16 strictly correlated electrons in a dome-shaped cloud

In continuous three-dimensional space, 16 electrons have a density ρ ∝ (1 − r²/4)³ for r < 2. Pairs at distance d repel with w = 1/d. V is the least mean repulsion of any plan, a joint distribution of the 16 positions with density ρ.

Bounds on V are rounded outwards (lower ones down, upper ones up), and percentages come from the printed numbers unless stated otherwise.

A first bound uses only ∫r²ρ = 16·(12/11) = 192/11. As Σ_{i<j} d² = 16Σ|r_i|² − |Σr_i|², the mean d² of the 120 pairs is at most (2/15)·(192/11) ≈ 2.33, and since w is falling and convex in d², V is at least 120 times w at that d²: V ≥ 78.6.

Upper bounds. The mean number N(r) within r is 1, 2, … at r = 0.436, 0.560, 0.653, 0.730, 0.800, 0.865, 0.927, 0.988, 1.05, 1.11, 1.17, 1.24, 1.32, 1.40, 1.52. Cut ρ into 1600 thin shells of equal weight, deal them into 100 equally likely configurations, optimize each one's angles and rotate it at random. Placing electrons at N(r) = t, 1 + t, 2 + t, … for 0 < t < 1 gives V ≤ 92.696, the zigzag t, 2 − t, 2 + t, 4 − t, 4 + t, … gives 92.616, and annealing the deal gives 92.585 (9 s).

Lower bounds. Suppose w ≥ g = u(r) + u(r′) + Σ_{l≤L} K_l(r, r′) P_l(cos θ) at all radii and mutual angles θ, where each kernel K_l is positive semidefinite. Summed over all pairs and self-pairs, its term is a sum of squared multipole moments, which average at least those of ρ (zero for l > 0). So V ≥ 15∫ρu + ½∬ρρK₀ − ½Σ∫ρK_l(r, r). A semidefinite program finds g in 20 radial splines, and interval arithmetic checks it everywhere, lowering it slightly where needed. Gaps to the best plan are relative to its repulsion:
L | unknowns | V ≥ | gap | time | g at r = r′ = 0.99
0 | 210 | 65.247 | 30% | 5 s | 0.505
1 | 420 | 85.884 | 7.2% | 8 s | 0.712 + 0.312 cos θ
2 | 630 | 90.270 | 2.5% | 10 s | 0.779 + 0.418 cos θ + 0.144 P₂
3 | 840 | 92.150 | 0.47% | 11 s | 0.825 + 0.506 cos θ + 0.248 P₂ + 0.093 P₃
4 | 1050 | 92.487 | 0.11% | 15 s | 0.844 + 0.542 cos θ + 0.298 P₂ + 0.132 P₃ + 0.037 P₄
6 | 1470 | 92.511 | 0.080% | 26 s | 0.852 + 0.558 cos θ + 0.320 P₂ + 0.152 P₃ + 0.053 P₄ + 0.009 P₅
8 | 1890 | 92.512 | 0.079% | 31 s | 0.852 + 0.559 cos θ + 0.320 P₂ + 0.153 P₃ + 0.053 P₄ + 0.010 P₅ + 0.001 P₈
Terms of g under 0.0005 in size are left out.

So 92.512 ≤ V ≤ 92.585. What follows is uncertified. In the best plan, multipole fluctuations account for 9% of the unrounded gap (l = 1), 8% (l = 2), 4% (l = 3), 4% (l = 4), 9% (l = 5) and 3% (l = 6). The rest is any other l, w − g on the plan's pairs, and discretization.

The bound's derivative approximates the Kantorovich potential v = δV/δρ; a trap −v would balance the repulsion. The last three columns are averages over the best plan, for an electron at r and for the count within r:
r | N(r) | ρ | v − v(1.7) | r² × outward force | distance to nearest neighbour | count's variance
0.25 | 0.20 | 3.0 | 8.01 | 0.18 | 0.76 | 0.2
0.36 | 0.58 | 2.8 | 7.63 | 0.52 | 0.74 | 0.2
0.58 | 2.20 | 2.4 | 6.56 | 1.92 | 0.78 | 0.6
0.72 | 3.86 | 2.1 | 5.71 | 3.29 | 0.83 | 0.4
0.84 | 5.61 | 1.8 | 4.92 | 4.79 | 0.84 | 0.3
0.94 | 7.21 | 1.5 | 4.25 | 5.95 | 0.83 | 1.9
1 | 8.21 | 1.3 | 3.85 | 6.61 | 0.86 | 1.7
1.1 | 9.85 | 1.1 | 3.20 | 7.71 | 0.91 | 0.9
1.2 | 11.41 | 0.82 | 2.57 | 8.75 | 0.94 | 0.7
1.4 | 13.96 | 0.42 | 1.43 | 10.48 | 1.0 | 0.3
1.6 | 15.44 | 0.15 | 0.437 | 11.72 | 1.1 | 0.4
1.7 | 15.79 | 0.067 | 0 | 12.18 | 1.2 | 0.2

How closely the rounded series for g follow w at r = r′ = 0.99:
θ | w | L = 1 | L = 2 | L = 4 | L = 8
15° | 3.869 | 1.013 | 1.312 | 1.767 | 1.845
30° | 1.951 | 0.982 | 1.231 | 1.543 | 1.584
45° | 1.320 | 0.933 | 1.111 | 1.263 | 1.275
60° | 1.010 | 0.868 | 0.970 | 1.009 | 1.010
75° | 0.830 | 0.793 | 0.830 | 0.825 | 0.827
90° | 0.714 | 0.712 | 0.707 | 0.709 | 0.712
105° | 0.637 | 0.631 | 0.613 | 0.635 | 0.636
120° | 0.583 | 0.556 | 0.552 | 0.583 | 0.583
150° | 0.523 | 0.442 | 0.507 | 0.519 | 0.521
180° | 0.505 | 0.400 | 0.505 | 0.505 | 0.504

Each program's dual is a relaxed pair distribution. In any plan 16 + 2⟨Σ_{i<j} P_l(cos θ)⟩ is a mean square, but these distributions need to keep it nonnegative only for l ≤ L:
l | L = 1 | L = 2 | L = 4 | L = 8 | plan
1 | 0.3 | 0.03 | 0.04 | 0.04 | 0.03
2 | −100 | 1.4 | 0.4 | 0.3 | 0.3
3 | 39 | −94 | 3 | 4 | 5
4 | 97 | 102 | 1.8 | 2.1 | 1.4
5 | −10 | 6 | −16 | 0.6 | 1.3
6 | −45 | 72 | 81 | 59 | 60